C⁵⁺ beside a point charge of −1 at a separation of 0.1: a lower bound from the local energy, built term by term

An electron moves around two fixed point charges on the z axis: A, of charge 6, at z = −0.05, and B, of charge −1, at z = 0.05. Its distances are a from A and b from B. E is the ground-state energy. In atomic units, without the constant Coulomb energy between A and B,
  H = −∇²/2 + V, with V = 1/b − 6/a.
A large variational calculation gives E ≈ −13.1346 (computed), and the continuum starts at 0. The task is to prove a lower bound without a basis set.

The configurations are |a − b| ≤ 0.1 ≤ a + b. Let c = (a² + b² − 0.01)/(2ab), the cosine of the angle between the directions to A and B. The lowest state is unique and has no nodes, so it is a function of a and b. With Δ = ∇²,
  |∇a|² = 1, |∇b|² = 1, ∇a·∇b = c, Δa = 2/a, Δb = 2/b.

The local energy of φ = exp(−S) is
  W = Hφ/φ = V + ΔS/2 − |∇S|²/2.
For any state ψ of this form, integration by parts gives ⟨ψ|H − W|ψ⟩ = ∫|∇ψ − ψ∇φ/φ|²/2 ≥ 0, so E ≥ inf W (Barta's inequality). Here S must be finite inside the region. It may have cusps, but no kink across a surface, which would add a delta function to W. W is concave in the coefficients of S, so optimizing them is a convex problem with one constraint for each configuration, and only a few constraints are active. Adding a multiple of f to S changes W at the rate Δf/2 − ∇S·∇f. It can raise the best bound by at most its coefficient times the sum of these rates, weighted by the active constraints' Lagrange multipliers. Limits are for ε → 0⁺. Where W diverges, the constraint is that its leading coefficient is not negative, and the rates are those of that coefficient. The rates use the printed coefficients. Multipliers and optimized values are only computed. The multipliers add up to 1, apart from those where W diverges, and negligible ones are left out. “Proved” means that W ≥ the bound, with its denominators cleared, was verified rigorously for all configurations by Bernstein subdivision. Proved bounds are rounded down, and the gaps and their percentages come from the bounds and E as printed.

Start with S = αa + βb, for which
  W = (α − 6)/a + (β + 1)/b − α²/2 − β²/2 − αβc.
With β = −0.7 and α = 6.15, E ≥ −14.86 is proved, which leaves a gap of 1.7 to the computed E.
At the optimum, the active constraints are:
  (1) a = 1/ε, b = 1/ε + 0.1 (far away, on the axis, on the side of A): W → −α²/2 − αβ − β²/2, multiplier 0.8
  (2) a = 0.035, b = 0.065 (between A and B, on the side of A): W = −α²/2 + αβ − β²/2 + 200α/7 + 200β/13 − 14200/91, multiplier 0.2
Constraint (2) lies on a = 0.05 + 0.5ℓ, b = 0.05 − 0.5ℓ for some ℓ, where
  W = −(α − β)²/2 + 20(α − 6)/(1 + 10ℓ) + 20(β + 1)/(1 − 10ℓ).

Each new term comes from a scan of simple ones, with constants sized from the variational wave function. Every candidate in turn is added, with all the coefficients roughly optimized, and one is picked by how much of the gap it closes, with a penalty for a long Δf. The other candidates shown are sampled afterwards, favouring those that gain, but leaving out any that beat it or nearly tie. Pairs of the candidates shown are tried too, though some may be skipped. A pair is kept only if it looks clearly better than those tried that include the term picked and have no tiny coefficient. The search also tries dropping a term that it added earlier, or changing any constant in it. These tries are reported only when they are adopted.

Round 1. About 55 candidates are tried for a term γf, including these:
  f = ln(a² + b²), Δf = 12/(a² + b²) − 4a²/(a² + b²)² − 4b²/(a² + b²)² − 8abc/(a² + b²)².
  f = ln(0.1 + a), Δf = 2/(a(0.1 + a)) − 1/(0.1 + a)².
  f = ln(0.1 + b), Δf = 2/(b(0.1 + b)) − 1/(0.1 + b)².
  f = b/(0.3 + a), Δf = 2/(b(0.3 + a)) − 2b/(a(0.3 + a)²) − 2c/(0.3 + a)² + 2b/(0.3 + a)³.
  f = b²/(0.05 + b²), Δf = −40(20b² − 3)/(1 + 20b²)³.
With all the coefficients optimized again:
  f | rates at (1), (2) | weighted sum | best γ | bound
  ln(a² + b²) | 0, 1100 | 220 | 0.012 | −13.43
  ln(0.1 + a) | 0, 130 | 26 | 0.057 | −13.57
  ln(0.1 + b) | 0, 120 | 24 | 0.069 | −13.56
  b/(0.3 + a) | 0, 64 | 13 | 0.12 | −13.38
  b²/(0.05 + b²) | 0, 61 | 12 | 0.086 | −13.78
Keep b/(0.3 + a), so that S = αa + βb + γb/(0.3 + a).
With γ = 0.12, β = −1 and α = 6.16, E ≥ −13.39 is proved, which leaves a gap of 0.26.
At the optimum, the active constraints are:
  (1) a = 0.236, b = 0.25 (on the side of A): multiplier 0.96
  (2) a = 0.028, b = 0.072 (between A and B, on the side of A): multiplier 0.04

Round 2. About 55 candidates are tried for a term δf, including these:
  f = ln(0.01 + (a − b)²), Δf = 4(a − b)/(a(0.01 + (a − b)²)) − 4(a − b)/(b(0.01 + (a − b)²)) + 4(1 − c)/(0.01 + (a − b)²) + 8(a − b)²(c − 1)/(0.01 + (a − b)²)².
  f = ln(0.3 + ab), Δf = 2a/(b(0.3 + ab)) + 2b/(a(0.3 + ab)) + 2c/(0.3 + ab) − a²/(0.3 + ab)² − b²/(0.3 + ab)² − 2abc/(0.3 + ab)².
  f = 1/(a + b), Δf = −1/(50ab(a + b)³).
  f = a²/(0.03 + a²), Δf = 6/(0.03 + a²) − 14a²/(0.03 + a²)² + 8a⁴/(0.03 + a²)³.
With all the coefficients optimized again:
  f | rates at (1), (2) | weighted sum | best δ | bound
  ln(0.01 + (a − b)²) | 17, 160 | 23 | 0.0051 | −13.307
  ln(0.3 + ab) | 0.39, 5.5 | 0.59 | 0.090 | −13.339
  1/(a + b) | 41, −5000 | −160 | −0.00039 | −13.343
  a²/(0.03 + a²) | −8.7, 80 | −5.2 | −0.0086 | −13.338
Keep ln(0.01 + (a − b)²), so that S = αa + βb + γb/(0.3 + a) + δ ln(0.01 + (a − b)²).
With δ = 0.005, γ = 0.11, β = −1.06 and α = 6.196, E ≥ −13.309 is proved, which leaves a gap of 0.17.
At the optimum, the active constraints are:
  (1) a = 0.282, b = 0.246 (on the side of B): multiplier 0.96
  (2) a = 0.02, b = 0.08 (between A and B, on the side of A): multiplier 0.04

Round 3. About 50 candidates are tried for a term ηf, including these:
  f = ln(0.03 + ab), Δf = 2a/(b(0.03 + ab)) + 2b/(a(0.03 + ab)) + 2c/(0.03 + ab) − a²/(0.03 + ab)² − b²/(0.03 + ab)² − 2abc/(0.03 + ab)².
  f = ln(0.03 + a²), Δf = 6/(0.03 + a²) − 4a²/(0.03 + a²)².
  f = b/(1 + a), Δf = 2/(b(1 + a)) − 2b/(a(1 + a)²) − 2c/(1 + a)² + 2b/(1 + a)³.
  f = a/(0.1 + b), Δf = 2/(a(0.1 + b)) − 2a/(b(0.1 + b)²) − 2c/(0.1 + b)² + 2a/(0.1 + b)³.
  f = a/(1 + b), Δf = 2/(a(1 + b)) − 2a/(b(1 + b)²) − 2c/(1 + b)² + 2a/(1 + b)³.
  f = b/(0.1 + a), Δf = 2/(b(0.1 + a)) − 2b/(a(0.1 + a)²) − 2c/(0.1 + a)² + 2b/(0.1 + a)³.
The rates are left out, because not all their weighted sums are reliable.
With all the coefficients optimized again:
  f | best η | bound
  ln(0.03 + ab) | −0.0073 | −13.269
  ln(0.03 + a²) | −0.0058 | −13.257
  b/(1 + a) | −0.075 | −13.299
  a/(0.1 + b) | 0.013 | −13.233
  a/(1 + b) | −0.070 | −13.302
  b/(0.1 + a) | 0.0063 | −13.304
Some of their pairs, including the one that looked best, as ηf + ζg:
  f | g | best η, ζ | bound
  ln(0.03 + ab) | a/(1 + b) | −0.018, 0.32 | −13.211
  ln(0.03 + ab) | b/(0.1 + a) | −0.0081, −0.0089 | −13.259
  a/(0.1 + b) | b/(0.1 + a) | 0.014, 0.0042 | −13.226
  a/(0.1 + b) | a/(1 + b) | 0.012, −0.0099 | −13.232
Keep ln(0.03 + ab) and a/(1 + b), so that S = αa + βb + γb/(0.3 + a) + δ ln(0.01 + (a − b)²) + η ln(0.03 + ab) + ζa/(1 + b).
With ζ = 0.32, η = −0.018, δ = 0.006, γ = 0.03, β = −0.8 and α = 5.892, E ≥ −13.215 is proved, which leaves a gap of 0.080.
At the optimum, the active constraints are:
  (1) a = 0.411, b = 0.454 (on the side of A): multiplier 0.4
  (2) a = 0.18, b = 0.14 (on the side of B): multiplier 0.27
  (3) a = 0.117, b = 0.171 (on the side of A): multiplier 0.21
  (4) a = 0.42, b = 0.39 (on the side of B): multiplier 0.1
  (5) a = 0.0185, b = 0.0815 (between A and B, on the side of A): multiplier 0.02

Round 4. About 45 candidates are tried for a term κf, including these:
  f = (a − b)²/(0.01 + (a − b)²), Δf = 2(1 + 20a − 20b − 100a² + 200ab − 100b²)(1 − 20a + 20b − 100a² + 200ab − 100b²)/(ab(1 + 100a² − 200ab + 100b²)³).
  f = (a − b)⁵, Δf = 10(a − b)⁴/a − 10(a − b)⁴/b + 40(1 − c)(a − b)³.
  f = (a − b)²/(1/1000 + (a − b)²).
  f = ln(0.1 + a² + b²), Δf = 4(31 + 100a² + 100b²)/(1 + 10a² + 10b²)².
With all the coefficients optimized again:
  f | rates at (1), (2), (3), (4), (5) | weighted sum | best κ | bound
  (a − b)²/(0.01 + (a − b)²) | 0.67, −5.3, −7.7, 1.2, −210 | −6.9 | −0.0073 | −13.187
  (a − b)⁵ | −0.000033, 0.00018, −0.00049, 0.000013, −0.0078 | −0.00022 | −43 | −13.204
  (a − b)²/(1/1000 + (a − b)²) | −9.5, −100, −56, −20, −500 | −55 | −0.00017 | −13.205
  ln(0.1 + a² + b²) | −13, 11, 16, −12, 63 | 1.2 | 0.011 | −13.207
Keep (a − b)²/(0.01 + (a − b)²), so that S = αa + βb + γb/(0.3 + a) + δ ln(0.01 + (a − b)²) + η ln(0.03 + ab) + ζa/(1 + b) + κ(a − b)²/(0.01 + (a − b)²).
With κ = −0.007, ζ = 0.4, η = −0.02, δ = 0.013, γ = 0.01, β = −0.751 and α = 5.813, E ≥ −13.189 is proved, which leaves a gap of 0.054.
At the optimum, the active constraints are:
  (1) a = 0.379, b = 0.441 (on the side of A): multiplier 0.5405
  (2) a = 0.167, b = 0.144 (on the side of B): multiplier 0.39
  (3) a = 0.166, b = 0.133 (on the side of B): multiplier 0.06
  (4) a = 0.0075, b = 0.0925 (between A and B, on the side of A): multiplier 0.009
  (5) a = 0.075, b = 0.025 (between A and B, on the side of B): multiplier 0.0005

Round 5. The term b/(0.3 + a) now adds little, as the others alone can reach −13.187.
Drop it, so that S = αa + βb + δ ln(0.01 + (a − b)²) + η ln(0.03 + ab) + ζa/(1 + b) + κ(a − b)²/(0.01 + (a − b)²).
With κ = −0.007, ζ = 0.45, η = −0.02, δ = 0.013, β = −0.722 and α = 5.759, E ≥ −13.189 is proved, which leaves a gap of 0.054.
At the optimum, the active constraints are:
  (1) a = 0.367, b = 0.434 (on the side of A): multiplier 0.5709
  (2) a = 0.161, b = 0.14 (on the side of B): multiplier 0.33
  (3) a = 0.161, b = 0.126 (on the side of B): multiplier 0.09
  (4) a = 0.008, b = 0.092 (between A and B, on the side of A): multiplier 0.009
  (5) a = 0.075, b = 0.025 (between A and B, on the side of B): multiplier 0.0001

Round 6. About 50 candidates are tried for a term γf, including these:
  f = ln(a + b), Δf = 2/(a(a + b)) + 2/(b(a + b)) − 2(1 + c)/(a + b)².
  f = a²/(0.1 + a), Δf = 6/(0.1 + a) − 6a/(0.1 + a)² + 2a²/(0.1 + a)³.
  f = 1/(a² + b²), Δf = −12/(a² + b²)² + 8a²/(a² + b²)³ + 8b²/(a² + b²)³ + 16abc/(a² + b²)³.
  f = ln(0.2 + a + b), Δf = 2/(a(0.2 + a + b)) + 2/(b(0.2 + a + b)) − 2(1 + c)/(0.2 + a + b)².
  f = ln(a² + b²).
With all the coefficients optimized again:
  f | rates at (1), (2), (3), (4), (5) | weighted sum | best γ | bound
  ln(a + b) | −9.6, −6.6, −5.1, 1400, 530 | 4.5 | 0.0045 | −13.172
  a²/(0.1 + a) | −2.3, 1.2, 1.2, 25, 6.1 | −0.58 | −0.016 | −13.182
  1/(a² + b²) | 97, 1900, 2200, −52000, −94000 | 400 | 0.0000025 | −13.186
  ln(0.2 + a + b) | −7.2, 0.75, 2.2, 450, 180 | 0.40 | 0.038 | −13.171
  ln(a² + b²) | −19, −9.3, −6.5, 640, 720 | −8.7 | −0.00057 | −13.183
Keep ln(0.2 + a + b), so that S = αa + βb + δ ln(0.01 + (a − b)²) + η ln(0.03 + ab) + ζa/(1 + b) + κ(a − b)²/(0.01 + (a − b)²) + γ ln(0.2 + a + b).
With γ = 0.038, κ = −0.01, ζ = 0.027, η = −0.006, δ = 0.0179, β = −0.888 and α = 6.0136, E ≥ −13.173 is proved, which leaves a gap of 0.038.
At the optimum, the active constraints are:
  (1) a = 0.197, b = 0.185 (on the side of B): multiplier 0.44
  (2) a = 0.56, b = 0.63 (on the side of A): multiplier 0.3
  (3) a = 0.201, b = 0.154 (on the side of B): multiplier 0.2
  (4) a = 0.13, b = 0.205 (on the side of A): multiplier 0.05
  (5) a = 0.011, b = 0.089 (between A and B, on the side of A): multiplier 0.01

Round 7. The term a/(1 + b) now adds little, as the others alone can reach −13.172.
Drop it, so that S = αa + βb + δ ln(0.01 + (a − b)²) + η ln(0.03 + ab) + κ(a − b)²/(0.01 + (a − b)²) + γ ln(0.2 + a + b).
With γ = 0.0405, κ = −0.011, η = −0.005, δ = 0.019, β = −0.901 and α = 6.031, E ≥ −13.173 is proved, which leaves a gap of 0.038.
At the optimum, the active constraints are:
  (1) a = 0.205, b = 0.194 (on the side of B): multiplier 0.46
  (2) a = 0.76, b = 0.75 (on the side of B): multiplier 0.24
  (3) a = 0.211, b = 0.164 (on the side of B): multiplier 0.22
  (4) a = 0.138, b = 0.213 (on the side of A): multiplier 0.07
  (5) a = 0.011, b = 0.089 (between A and B, on the side of A): multiplier 0.01

Round 8. About 45 candidates are tried for a term ζf, including these:
  f = (a − b)⁶, Δf = 12(a − b)⁵/a − 12(a − b)⁵/b + 60(1 − c)(a − b)⁴.
  f = b/(0.3 + a).
  f = ln(1 + a), Δf = 2/(a(1 + a)) − 1/(1 + a)².
  f = ln(a + b).
The rates are left out, because not all their weighted sums are reliable.
With all the coefficients optimized again:
  f | best ζ | bound
  (a − b)⁶ | 280 | −13.167
  b/(0.3 + a) | −0.0062 | −13.170
  ln(1 + a) | 0.019 | −13.170
  ln(a + b) | 0.0033 | −13.162
Keep ln(a + b), so that S = αa + βb + δ ln(0.01 + (a − b)²) + η ln(0.03 + ab) + κ(a − b)²/(0.01 + (a − b)²) + γ ln(0.2 + a + b) + ζ ln(a + b).
With ζ = 0.003, γ = 0.0306, κ = −0.011, η = −0.002, δ = 0.0191, β = −0.902 and α = 6.029, E ≥ −13.164 is proved, which leaves a gap of 0.029.

In all, S = 6.029a − 0.902b + 0.0191 ln(0.01 + (a − b)²) − 0.002 ln(0.03 + ab) − 0.011(a − b)²/(0.01 + (a − b)²) + 0.0306 ln(0.2 + a + b) + 0.003 ln(a + b)
gives E ≥ −13.164. The gap is 1.7% of the first one, and 0.22% of the binding energy. Optimized, all the terms give −13.162, and leaving out one that was added earlier would give:
  without ln(0.01 + (a − b)²): −13.277
  without ln(0.03 + ab): −13.165
  without (a − b)²/(0.01 + (a − b)²): −13.216
  without ln(0.2 + a + b): −13.185